Effective mass along ∇x from the ground state's density, in a body-centred tetragonal lattice with space group I4

In the infinite continuum, H = −∇² + (∇²√ρ)/√ρ has ground state √ρ, where

ρ = 1 − 0.4 C₁ − 0.2 C₂
C₁ = cos x cos z + cos y cos z
C₂ = cos(2x + y) sin z + cos(x − 2y) sin z

The coordinates are the phases of the reciprocal basis vectors, in which ∇² = ∂x² + ∂y² + 0.75∂z². For small k along ∇x the lowest band is φ|k|². Bound φ = m/m*, which is also a mean-field condensate's superfluid fraction at this density.

Bounds and percentage ranges are rounded outwards (lower limits down, upper ones up). Percentages come from the printed numbers.

For periodic u, the state √ρ exp(iκ(x + u)) has energy κ²J, where J = ⟨ρ|∇(x + u)|²⟩ is a mean over the cell. The best u is exact to order κ², so φ = min J. Subdividing the cell proves 0.1 ≤ ρ ≤ 1.9, so φ ≥ 0.1. By Cauchy–Schwarz, any conserved current also gives a lower bound. A uniform one gives φ ≥ 1/⟨1/ρ⟩ ≥ 0.86, and straight streamlines (Leggett) the mean of each line's harmonic mean, φ ≥ 0.93. At fixed x, ρ averages to 1, so no u(x) improves on φ ≤ 1.

Any u has a residual r = ∇·ρ∇(x + u), and correcting it would lower J by exactly ⟨r (−∇·ρ∇)⁻¹ r⟩. Replacing ρ there by its extremes puts the minimum between J − R/0.1 and J − R/1.9, where R = ⟨r (−∇²)⁻¹ r⟩. These 25 waves are needed, with −∇²f = tf:

wave | t | mean square
f₁ = sin x cos z | 1.75 | 1/4
f₂ = sin(2x + y) sin z | 5.75 | 1/4
f₃ = sin(x − 2y) sin z | 5.75 | 1/4
f₄ = sin(x + y) | 2 | 1/2
f₅ = sin(x − y) | 2 | 1/2
f₆ = sin 2x | 4 | 1/2
f₇ = sin(x + y) sin 2z | 5 | 1/4
f₈ = sin(x + y) cos 2z | 5 | 1/4
f₉ = sin(x − y) sin 2z | 5 | 1/4
f₁₀ = sin(x − y) cos 2z | 5 | 1/4
f₁₁ = sin 2x sin 2z | 7 | 1/4
f₁₂ = sin 2x cos 2z | 7 | 1/4
f₁₃ = sin 2y sin 2z | 7 | 1/4
f₁₄ = sin(3x − y) | 10 | 1/2
f₁₅ = sin(x + 3y) | 10 | 1/2
f₁₆ = sin(2x + 2y) sin 2z | 11 | 1/4
f₁₇ = sin(2x − 2y) sin 2z | 11 | 1/4
f₁₈ = sin(3x + y) sin 2z | 13 | 1/4
f₁₉ = sin(3x − y) cos 2z | 13 | 1/4
f₂₀ = sin(x + 3y) cos 2z | 13 | 1/4
f₂₁ = sin(x − 3y) sin 2z | 13 | 1/4
f₂₂ = sin(4x + 2y) | 20 | 1/2
f₂₃ = sin(2x − 4y) | 20 | 1/2
f₂₄ = sin(4x + 2y) cos 2z | 23 | 1/4
f₂₅ = sin(2x − 4y) cos 2z | 23 | 1/4

∇x·∇C₁ = −f₁ and ∇x·∇C₂ = −2 f₂ − f₃. So u = 0 has r = 0.4 f₁ + 0.4 f₂ + 0.2 f₃ and R = 0.4²×(1/4)/1.75 + 0.4²×(1/4)/5.75 + 0.2²×(1/4)/5.75 ≈ 0.031553, giving 0.684 ≤ φ ≤ 0.984, which gains nothing from below. Next vary u in f₁, f₂ and f₃.

−∇·(C₁∇f₁) = (1/4) f₄ + (1/4) f₅ + (1/2) f₆ + (5/8) f₈ + (5/8) f₁₀ + (7/8) f₁₂
−∇·(C₂∇f₁) = −(1/8) f₇ + (3/8) f₁₃ + (7/8) f₁₇ + (9/8) f₁₈
−∇·(C₁∇f₂) = (9/8) f₇ + (11/8) f₁₁ + (15/8) f₁₆ + (17/8) f₁₈
−∇·(C₂∇f₂) = (5/4) f₁₄ + (5/4) f₁₅ − (13/8) f₁₉ − (13/8) f₂₀ + (5/2) f₂₂ − (23/8) f₂₄
−∇·(C₁∇f₃) = (9/8) f₉ − (11/8) f₁₃ + (15/8) f₁₇ + (17/8) f₂₁
−∇·(C₂∇f₃) = (5/4) f₁₄ − (5/4) f₁₅ − (13/8) f₁₉ + (13/8) f₂₀ + (5/2) f₂₃ − (23/8) f₂₅

With coefficients c₁, c₂ and c₃, J = 1 − 0.2 c₁ − 0.2 c₂ − 0.1 c₃ + 0.4375 c₁² + 1.4375 c₂² + 1.4375 c₃². Near its minimum, u = 0.23 f₁ + 0.07 f₂ + 0.03 f₃ has J ≈ 0.9685 and
r = −0.0025 f₁ − 0.0025 f₂ + 0.0275 f₃ + 0.023 f₄ + 0.023 f₅ + 0.046 f₆ + 0.02575 f₇ + 0.0575 f₈ + 0.0135 f₉ + 0.0575 f₁₀ + 0.0385 f₁₁ + 0.0805 f₁₂ + 0.00075 f₁₃ + 0.025 f₁₄ + 0.01 f₁₅ + 0.0525 f₁₆ + 0.06275 f₁₇ + 0.11125 f₁₈ − 0.0325 f₁₉ − 0.013 f₂₀ + 0.0255 f₂₁ + 0.035 f₂₂ + 0.015 f₂₃ − 0.04025 f₂₄ − 0.01725 f₂₅.
Then R ≈ 0.00174 (its largest parts being 15% from f₆, 14% from f₁₈ and 13% from f₁₂), so 0.951 ≤ φ ≤ 0.968. The best u has the symmetry of ∇x·∇ρ, and all such waves up to a cutoff give:

symmetrized waves in u | J ≤ | φ ≥ | φ ≤ | width/(1 − φ) | time
20 with t ≤ 5.75 | 0.9675 | 0.9582 | 0.9670 | 26% | 0.9 ms
50 with t ≤ 11.75 | 0.9668 | 0.9628 | 0.9666 | 11% | 5 ms
114 with t ≤ 20 | 0.96635 | 0.96580 | 0.96632 | 1.5% | 2 ms
260 with t ≤ 35.75 | 0.966278 | 0.966229 | 0.966276 | 0.14% | 8 ms
362 with t ≤ 45 | 0.966273 | 0.966247 | 0.966272 | 0.074% | 23 ms

So 1.034905 ≤ m*/m ≤ 1.034933. Second order in ρ − 1 gives 1 − 0.031553, which is provably too high, by 6.4% to 6.6% of 1 − φ. Along ∇z, φ lies in [0.9598, 0.9599], so that direction is heavier.

Changing the modulation gives:

ρ | second order | certified φ
1 − 0.2 C₁ − 0.1 C₂ | 0.9921 | [0.9919, 0.9920]
1 − 0.2 C₂ | 0.9913 | [0.9911, 0.9912]
1 − 0.4 C₁ | 0.9771 | [0.9758, 0.9759]